Ising model on the Shastry–Sutherland lattice, with J₁, J₂, J₃, W and h

The infinite Shastry–Sutherland lattice has sites (1,−2), (−2,−1), (2,1), (−1,2), repeated with periods (6,0) and (0,6), with metric R² = x² + y². Each site has a spin σ = ±1, and H = Σ J σᵢσⱼ + Σ W σᵢσⱼσₖ − Σ h σᵢ, counting each pair once, with couplings labelled by symmetry class. W acts on every image of the triangle (4,−1), (2,1), (−1,2) (2 per site).

class | R² | example | pairs per site
1 | 8 | (4,−1) to (2,1) | 1/2
2 | 10 | (2,1) to (−1,2) | 2
3 | 20 | (−2,−1) to (2,1) | 1

Bound the ground-state energy per site, E₀, for (J₁, J₂, J₃, W, h) = (6, −1, −4, 2, 4), (3, −2, 1, 1, 1), (10, 4, −3, 1, 8), (3, 1, 1, −1, 5) and (4, 4, 2, 1, 2).

With spatial averages M = ⟨σ⟩, C = ⟨σᵢσⱼ⟩ and T = ⟨σᵢσⱼσₖ⟩, the energy per site is E = (1/2)J₁C₁ + 2J₂C₂ + J₃C₃ + 2WT − hM. An inequality that holds in every state of a small cluster can be averaged over all the cluster's symmetry images. That makes it a linear constraint on these moments in any configuration, periodic or not. Below, a, b, c, … are the values on a cluster's sites, in order, and brackets give the classes of their pairs. Each step adds a constraint that the last optimum violates, and minimizes E again. The steps were picked from a wider search, with the final certificate known.

For (6, −1, −4, 2, 4), E = −4M + 3C₁ − 2C₂ − 4C₃ + 4T. Term by term, E ≥ −17 at the moments (M, C₁, C₂, C₃, T) = (1, −1, 1, 1, −1).
On the pair a (4,−1), b (2,1) [in class 1], L₁ = ⟨(1−a)(1−b)⟩ = 1 − 2M + C₁ ≥ 0. It was −2 at the last optimum; now linear programming gives E ≥ −13 at (0, −1, 1, 1, −1).
On the triangle a (2,1), b (−1,2), c (1,4) [bc in class 1; ab, ac in 2], ⟨(b+c−a)²⟩ = 3 + 2C₁ − 4C₂ ≥ 1, as the sum is odd, so L₂ = 1 + C₁ − 2C₂ ≥ 0. It was −2; now E ≥ −11 at (1, 1, 1, 1, −1).
On (4,−1), (2,1), (−1,2) [bc in class 2; abc in T], ⟨(1−a)(1−b)(1+c) + (1−a)(1+b)(1−c)⟩ = 2 − 2M − 2C₂ + 2T, so L₃ = 1 − M − C₂ + T ≥ 0. It was −2, but (0, −1, 0, 1, −1) still reaches −11.
On (4,−1), (2,1), (−1,2) [ab in class 1; abc in T], ⟨(1−a)(1−b)(1+c) + (1+a)(1+b)(1+c)⟩ = 2 + 2M + 2C₁ + 2T, so L₄ = 1 + M + C₁ + T ≥ 0. It was −1; now E ≥ −29/3 at (1/3, −1/3, −1/3, 1, −1).
On a (4,−1), b (2,1), c (−1,2), d (1,4), add these lines, whose means follow the arrows:
  cd → C₁
  abc + abd → 2T
Over 2⁴ states the least sum is −1, so L₅ = 1 + C₁ + 2T ≥ 0. It was −4/3; now E ≥ −25/3 at (1/3, −1/3, 1/3, 1, −1/3).
On a (1,−2), b (4,−1), c (2,1), d (−1,2), add:
  a − (b + c) → −M
  bc → C₁
  −(ab + ac) → −2C₂
  −ad → −C₃
  bcd → T
Over 2⁴ states the least sum is −2, so L₆ = 2 − M + C₁ − 2C₂ − C₃ + T ≥ 0. It was −2/3; now E ≥ −8 at (1/2, 0, 0, 1, −1/2).
The certificate is E + 8 = (5/4)L₁ + L₃ + (5/4)L₅ + (1/2)L₆ + (7/2)(1 − C₃), in which no term is negative. From above, a search of periodic cells suggests σ = −1 only where x − y ≡ 1, 11 mod 12 (8-site cell). Per cell 2 of 4, 8 of 16 and 0 of 8 pairs are antiparallel, which matches the optimum, so E₀ = −8.
Relative to the ordering energy (a uniformly random configuration’s energy minus this one’s), 8, the gap went 113%, 63%, 38%, 38%, 21%, 4.2%, 0, and dropping one constraint reopens it to 25% (L₁), 13% (L₃), 21% (L₅) or 4.2% (L₆). For general couplings the multipliers are (J₁ + 4J₂ − 2W + 3h)/8 on L₁, (2W + h − J₁)/2 on L₃, (J₁ + 4J₂ + 6W − h)/8 on L₅, (J₁ − 4J₂ − 2W − h)/4 on L₆ and (4J₂ + 2W + h − J₁ − 4J₃)/4 on (1 − C₃). Varying h alone, the proof holds for 2 ≤ h ≤ 6. Below 2 the structure is beaten by σ = −1 only where 3x − y ≡ 1, 11 mod 12 (8-site cell), with moments (0, −1, 0, 1, 0).

For (3, −2, 1, 1, 1), E = −M + (3/2)C₁ − 4C₂ + C₃ + 2T. With L₁ to L₆, E ≥ −9/2 at (−1, 1, 1, −1, −1).
On (1,−2), (2,1), (−1,2) [ab, bc in 2; ac in 3], (a−b+c)² ≥ 1 gives L₇ = 1 − 2C₂ + C₃ ≥ 0. It was −2; now E ≥ −19/6 at (1/3, −1/3, 1/3, −1/3, −1/3).
The certificate is E + 19/6 = (1/6)L₁ + (2/3)L₂ + (2/3)L₃ + (2/3)L₅ + L₇. Take σ = −1 only where y ≡ 1, 2 mod 9 (12-site cell). Per cell 4 of 6, 8 of 24 and 8 of 12 pairs are antiparallel, which matches the optimum, so E₀ = −19/6.
Relative to the ordering energy, 19/6, the gap went 42%, 0, and dropping one constraint reopens it to 11% (L₁), 11% (L₂), 11% (L₃), 17% (L₅) or 42% (L₇). The simpler choice of σ = −1 only where y ≡ 1 mod 3 (4-site cell) has moments (0, −1, 0, −1, 0), so the certificate's nonzero term is L₃ = 1, and it lies (2/3)·1 = 2/3 above the lower bound.

For (10, 4, −3, 1, 8), E = −8M + 5C₁ + 8C₂ − 3C₃ + 2T. With L₁ to L₇, E ≥ −16 at (1, 1, −1, 1, −1).
On (2,1), (−1,2) [in class 2], L₈ = ⟨(1−a)(1−b)⟩ = 1 − 2M + C₂ ≥ 0. It was −2, but (0, −1, −1, 1, 0) still reaches −16.
On the sites of L₂, (a+b+c)² ≥ 1 gives L₉ = 1 + C₁ + 2C₂ ≥ 0. It was −2; now E ≥ −32/3 at (1/3, −1/3, −1/3, 1, −1/3).
On the sites of L₆, add:
  −(a + b + c) → −3M
  bc → C₁
  ab + ac → 2C₂
  −ad → −C₃
  −bcd → −T
Over 2⁴ states the least sum is −2, so L₁₀ = 2 − 3M + C₁ + 2C₂ − C₃ − T ≥ 0. It was −2/3; now E ≥ −48/5 at (1/5, 1/5, −3/5, 1, −3/5).
On the sites of L₅, add:
  a − (b + c + d) → −2M
  cd − ab → 0, in class 1
  bc + bd → 2C₂
  abc + abd → 2T
Over 2⁴ states the least sum is −2, so L₁₁ = 1 − M + C₂ + T ≥ 0. It was −2/5; now E ≥ −64/7 at (1/7, −1/7, −3/7, 1, −3/7).
On a (1,−2), b (−4,1), c (2,1), d (−1,2), e (1,4) [de in 1; ac, bd, cd, ce in 2; ad in 3; ab, be in a further class 5, with R² = 34; ae, bc in a further class 6, with R² = 36], ⟨(b+c+2d+e−a−1)²⟩ = 9 − 8M + 4C₁ + 8C₂ − 4C₃ ≥ 1, so L₁₂ = 2 − 2M + C₁ + 2C₂ − C₃ ≥ 0. It was −2/7; now E ≥ −26/3 at (1/3, −1/3, −1/3, 1/3, −1/3).
The certificate is E + 26/3 = (1/3)L₁ + L₅ + (2/3)L₈ + (2/3)L₉ + 3L₁₂. Take σ = −1 only where y ≡ 1, 5 mod 9 (12-site cell). Per cell 4 of 6, 16 of 24 and 4 of 12 pairs are antiparallel, which matches the optimum, so E₀ = −26/3.
Relative to the ordering energy, 26/3, the gap went 85%, 85%, 23%, 11%, 5.5%, 0, and dropping one constraint reopens it to 6.2% (L₅), 15% (L₉) or 5.5% (L₁₂). Dropping just L₁ or L₈ costs nothing. For general couplings the multipliers are (2J₁ − 4J₂ + 2J₃ − 4W + h)/6 on L₁, W on L₅, (2J₂ + 2J₃ + 2W + h − J₁)/3 on L₈, (J₁ + 4J₂ + 4J₃ − 2W − h)/6 on L₉ and −J₃ on L₁₂. Varying h alone, the proof holds for 6 ≤ h ≤ 12. Below 6 the structure is beaten by σ = −1 only where 3x − y ≡ 1, 11 mod 12 (8-site cell), with moments (0, −1, 0, 1, 0). Above 12 it is beaten by σ = −1 only where x − y ≡ 1, 11 mod 12 (8-site cell), with moments (1/2, 0, 0, 1, −1/2).

For (3, 1, 1, −1, 5), E = −5M + (3/2)C₁ + 2C₂ + C₃ − 2T. With L₁ to L₁₂, E ≥ −35/6 at (1/3, −1/3, −1/3, −1, 1).
On (−2,−1), (2,1) [in class 3], L₁₃ = ⟨(1−a)(1−b)⟩ = 1 − 2M + C₃ ≥ 0. It was −2/3; now E ≥ −49/10 at (1/5, −3/5, −1/5, −3/5, 1).
On the square a (1,−2), b (−2,−1), c (2,1), d (−1,2) [ab, ac, bd, cd in 2; ad, bc in 3], ⟨(a+b+c+d−1)²⟩ = 5 − 8M + 8C₂ + 4C₃ ≥ 1, so L₁₄ = 1 − 2M + 2C₂ + C₃ ≥ 0. It was −2/5; now E ≥ −9/2 at (1/3, −1/3, 0, −1/3, 1).
On the sites of L₅, add:
  −(a + b + c + d) → −4M
  ab + cd → 2C₁
  bc + bd → 2C₂
  −(abc + abd) → −2T
Over 2⁴ states the least sum is −2, so L₁₅ = 1 − 2M + C₁ + C₂ − T ≥ 0. It was −1; now E ≥ −3 at (1/2, 1, 0, 0, 1).
On a (−2,−1), b (4,−1), c (2,1), d (−1,2), e (1,4), add:
  −(a + b + c + d + e) → −5M
  bc + de → 2C₁
  ad + cd → 2C₂
  ac → C₃
  −(ade + bcd + bce) → −3T
Over 2⁵ states the least sum is −3, so L₁₆ = 3 − 5M + 2C₁ + 2C₂ + C₃ − 3T ≥ 0. It was −1/2; now E ≥ −11/4 at (1/2, 1/2, 0, 0, 1/2).
The certificate is E + 11/4 = (1/4)L₈ + (3/8)L₁₃ + (1/8)L₁₄ + (1/2)L₁₅ + (1/2)L₁₆. Take σ = −1 only at (−1,−4), (4,−1), (2,1), (7,4), with periods (12,0), (0,12) (16-site cell). Per cell 2 of 8, 16 of 32 and 8 of 16 pairs are antiparallel, which matches the optimum, so E₀ = −11/4.
Relative to the ordering energy, 11/4, the gap went 112%, 78%, 64%, 9.1%, 0, and dropping one constraint reopens it to 3.0% (L₈), 7.1% (L₁₃), 5.5% (L₁₄), 3.0% (L₁₅) or 9.1% (L₁₆). As M = 1/2 − (1/2)L₈ − (1/4)L₁₃ + (1/4)L₁₄, any configuration within ε of E₀ has 1/2 − 2ε ≤ M ≤ 1/2 + 2ε.

For (4, 4, 2, 1, 2), E = −2M + 2C₁ + 8C₂ + 2C₃ + 2T. With L₁ to L₁₆, E ≥ −8 at (−1, 1, −1, −1, −1).
On the sites of L₇, (a+b+c)² ≥ 1 gives L₁₇ = 1 + 2C₂ + C₃ ≥ 0. It was −2; now E ≥ −5 at (0, 0, −1/2, 0, −1/2).
On a (1,−2), b (−2,−1), c (−4,1), d (2,1), e (−1,2), f (1,4), add:
  f − (a + b + e) → −2M
  bc + ef → 2C₁
  3ab + 2(ad + be + de + df) + ce → 12C₂
  2(ae + bd) → 4C₃
  ac − cf → 0, in class 5
  abc + cef → 2T
Over 2⁶ states the least sum is −6, so L₁₈ = 3 − M + C₁ + 6C₂ + 2C₃ + T ≥ 0. It was −1/2; now E ≥ −32/7 at (1/7, −1/7, −3/7, 1/7, −3/7).
On a (1,−2), b (−2,−1), c (4,−1), d (−4,1), e (2,1), f (−1,2), g (1,4), add:
  3g − f − 2a → 0
  4ce + 2(bd + fg) → 8C₁
  4(ac + ae) + 3(ef + eg) + 2(ab + bf + df) → 20C₂
  4af → 4C₃
  2ad + cf + cg − 2(bg + dg) → 0, in class 5
  3(cef + ceg) + 2(abd + bfg + dfg) → 12T
Over 2⁷ states the least sum is −12, so L₁₉ = 3 + 2C₁ + 5C₂ + C₃ + 3T ≥ 0. It was −4/7; now E ≥ −48/11 at (1/11, 3/11, −7/11, 5/11, −3/11).
On a (−1,−4), b (1,−2), c (−2,−1), d (4,−1), e (−4,1), f (2,1), g (−1,2), k (1,4), add:
  a + d + e + k − 2(b + c + f + g) → −4M
  ab + ce + df + gk → 4C₁
  3(bc + bf + cg + fg) + 2(ac + bd + eg + fk) → 20C₂
  2(bg + cf) → 4C₃
  2(abf + bce + cgk + dfg) + abd + ace + dfk + egk → 12T
Over 2⁸ states the least sum is −12, so L₂₀ = 3 − M + C₁ + 5C₂ + C₃ + 3T ≥ 0. It was −4/11; now E ≥ −64/15 at (1/15, −1/15, −7/15, 1/15, −1/5).
The certificate is E + 64/15 = (4/5)L₉ + (2/3)L₁₄ + (2/5)L₁₈ + (4/15)L₁₉ + (4/15)L₂₀. Take σ = −1 only at (−2,−13), (−4,−11), (−7,−10), (5,−10), (1,−8), (10,−7), (−4,−5), (8,−5), (−1,−4), (5,−4), (1,−2), (10,−1), (−4,1), (2,1), (5,2), (7,4), (−2,5), (10,5), (2,7), (−7,8), (−5,10), (7,10), (−2,11), (4,11), (2,13), (−7,14), (1,16), (7,16), with periods (18,0), (0,30) (60-site cell). Per cell 16 of 30, 88 of 120 and 28 of 60 pairs are antiparallel, which matches the optimum, so E₀ = −64/15.
Relative to the ordering energy, 64/15, the gap went 88%, 17%, 7.1%, 2.3%, 0, and dropping one constraint reopens it to 5.5% (L₉), 5.0% (L₁₄), 1.6% (L₁₈), 2.3% (L₁₉) or 2.3% (L₂₀). As C₂ = −7/15 + (2/5)L₉ − (1/3)L₁₄ + (1/5)L₁₈ − (8/15)L₁₉ + (7/15)L₂₀, any configuration within ε of E₀ has −7/15 − 2ε ≤ C₂ ≤ −7/15 + (7/4)ε.

The searches whose results were kept took 0.7 s.